Pairing of 17 active spin-½ fermions in an evenly spaced ladder of 6-fold levels: quasi-spin bounds

The model keeps four levels at ε = 0, 1, 2, 3 (in model units), with room for 3, 3, 3, 3 time-reversed pairs. Of the 17 spin-½ fermions, one in level 3 stays unpaired (seniority 1), and its fixed energy 2 is left out. With p_j pairs in level j, and S₊ = Σ S_j₊ creating a pair in any state,
H = 2 p₂ + 4 p₃ + 6 p₄ − G S₊S₋, G = 0.25.
Bound the lowest energy E in this sector.

Bounds are rounded outwards (lower ones down, upper ones up), and the terms that go into them to the safe side. Gaps come from the printed numbers, unless stated otherwise.

Blocking leaves Ω = 3, 3, 2, 3 places for 8 pairs. The levels are quasi-spins 3/2, 3/2, 1, 3/2, with S_j₊S_j₋ = p_j(Ω_j − p_j + 1). The Fermi sea p = (3, 3, 2, 0) gives E ≤ 14 − 0.25·(3·1 + 3·1 + 2·1) = 12. The total quasi-spin is ≤ 11/2, so its Casimir gives S₊S₋ ≤ 8·4 = 32 and E ≥ 14 − 0.25·32 = 6. The state φ that attains 32 fills each level to 8/11, and has energy (8/11)·32 − 8 ≤ 15.273.

Schur complement. The state φ draws 8 of 11 places without replacement, so its energy variance is (8·3/10)·[152/11 − (32/11)²] ≤ 12.8529. Orthogonal to φ the quasi-spin is ≤ 9/2, so S₊S₋ ≤ 7·3 and H ≥ 14 − 0.25·21 = 8.75. With φ's energy rounded down, the lower root of (15.2727 − E)(8.75 − E) = 12.8529 gives E ≥ 7.164.

Two-level pieces. Write H as a sum of three pieces, each with one step of the spectrum and a share of G, so that E is at least the sum of their minima. With q pairs above level k, a piece is tridiagonal in q, for two quasi-spins that Perron–Frobenius makes maximal.
k | piece | quasi-spins | q | lowest ≥
1 | 2 q − 0.0025 S₊S₋ | 3/2, 4 | 5 to 8 | 9.9423
2 | 2 q − 0.1 S₊S₋ | 3, 5/2 | 2 to 5 | 2.2655
3 | 2 q − 0.1475 S₊S₋ | 4, 3/2 | 0 to 3 | −1.8324
Piece 1 has diagonal (9.9425, 11.945, 13.9575, 15.98) and off-diagonal −0.0025·(√54, √56, √24). Shifted by −9.9423, its pivots are 0.000200, 0.315, 4.01, 6.0 > 0.
Piece 2 has diagonal (2.6, 4.1, 6, 8.3) and off-diagonal −0.1·(√54, √80, √60). Shifted by −2.2655, its pivots are 0.335, 0.220, 0.101, 0.071 > 0.
Piece 3 has diagonal (−1.18, −0.5075, 0.755, 2.6075) and off-diagonal −0.1475·(√24, √56, √54). Shifted by 1.8324, its pivots are 0.652, 0.525, 0.265, 0.0020 > 0.
Summing all three, E ≥ 10.375.

Cauchy–Schwarz. Here the hole ordering S₊S₋ = S₋S₊ + 5 does better. With weights w = 0.125, 0.187, 0.249, 0.439 of sum 1, S₋S₊ ≤ Σ S_j₋S_j₊/w_j, so H ≥ Σ f_j(p_j) − 1.25 with convex f_j:
f₁ = −(0.25/0.125)(p + 1)(3 − p), increments −2.000, 2.000, 6.000
f₂ = 2 p − (0.25/0.187)(p + 1)(3 − p), increments 0.663, 3.337, 6.011
f₃ = 4 p − (0.25/0.249)(p + 1)(2 − p), increments 4.000, 6.008
f₄ = 6 p − (0.25/0.439)(p + 1)(3 − p), increments 5.431, 6.569, 7.708
The 8 smallest increments end at 6.008 (next: 6.011) and give p = (3, 2, 2, 1), so E ≥ 0 − 0.0107 + 8 + 3.722 − 1.25 ≥ 10.461.

Barta. No off-diagonal element of H is positive, so E is at least the least local energy Hψ/ψ of any ψ > 0. With the amplitude Π x_j^p_j on each placement of the 8 pairs, Hψ/ψ = Σ 2ε_j p_j − G[8 + (Σ p_j/x_j)(Σ (Ω_j − p_j) x_j)]. For x = 1, 0.724, 0.455, 0.172, the five lowest of the 19 fillings p and the highest are
(3, 3, 2, 0): 14 − 0.25·(8 + 11.5393·0.516) ≥ 10.511
(3, 0, 2, 3): 26 − 0.25·(8 + 24.8375·2.172) ≥ 10.513
(0, 3, 2, 3): 32 − 0.25·(8 + 25.9812·3) ≥ 10.514
(3, 2, 0, 3): 22 − 0.25·(8 + 23.2043·1.634) ≥ 10.521
(2, 1, 2, 3): 28 − 0.25·(8 + 25.2187·2.448) ≥ 10.566
(1, 3, 2, 2): 26 − 0.25·(8 + 21.1672·2.172) ≥ 12.506
So E ≥ 10.511.

The projected BCS state (S₁₊ + 0.67 S₂₊ + 0.36 S₃₊ + 0.11 S₄₊)⁸|blocked⟩/8! has a squared norm of about 0.00307, the t⁸ coefficient of (1 + t)³ (1 + 0.4489 t)³ (1 + 0.1296 t)² (1 + 0.0121 t)³. It has ⟨p⟩ ≈ 2.93, 2.85, 1.66, 0.561 and, from unrounded values, Σ 2ε_j⟨p_j⟩ ≤ 15.71187 and ⟨S₊S₋⟩ ≥ 18.65504, so E ≤ 15.71187 − 0.25·18.65504 ≤ 11.0482. Barta's least and greatest local energies Hψ/ψ for a converged ψ > 0 (19 components, 10 ms) give 11.0276 ≤ E ≤ 11.0277, with ⟨p⟩ ≈ 2.93, 2.85, 1.67, 0.550. That upper bound is a gain of 0.9723 on the sea, of which this projected state misses 2.1%.

The column G = 0.25 gives the gap from each lower bound above to 11.0277, as a share of that gain. The other two use their own gains, and retuned, unrounded bounds.
method | G = 0.0625 | G = 0.25 | G = 1 | time
Casimir | 4665% | 517% | 51% | <1 ms
Schur | 6611% | 397% | 10% | <1 ms
two-level pieces | 108% | 67% | 3.0% | 20 ms
Cauchy–Schwarz | 0.39% | 58% | 37% | 30 ms
Barta | 168% | 53% | 1.7% | 20 ms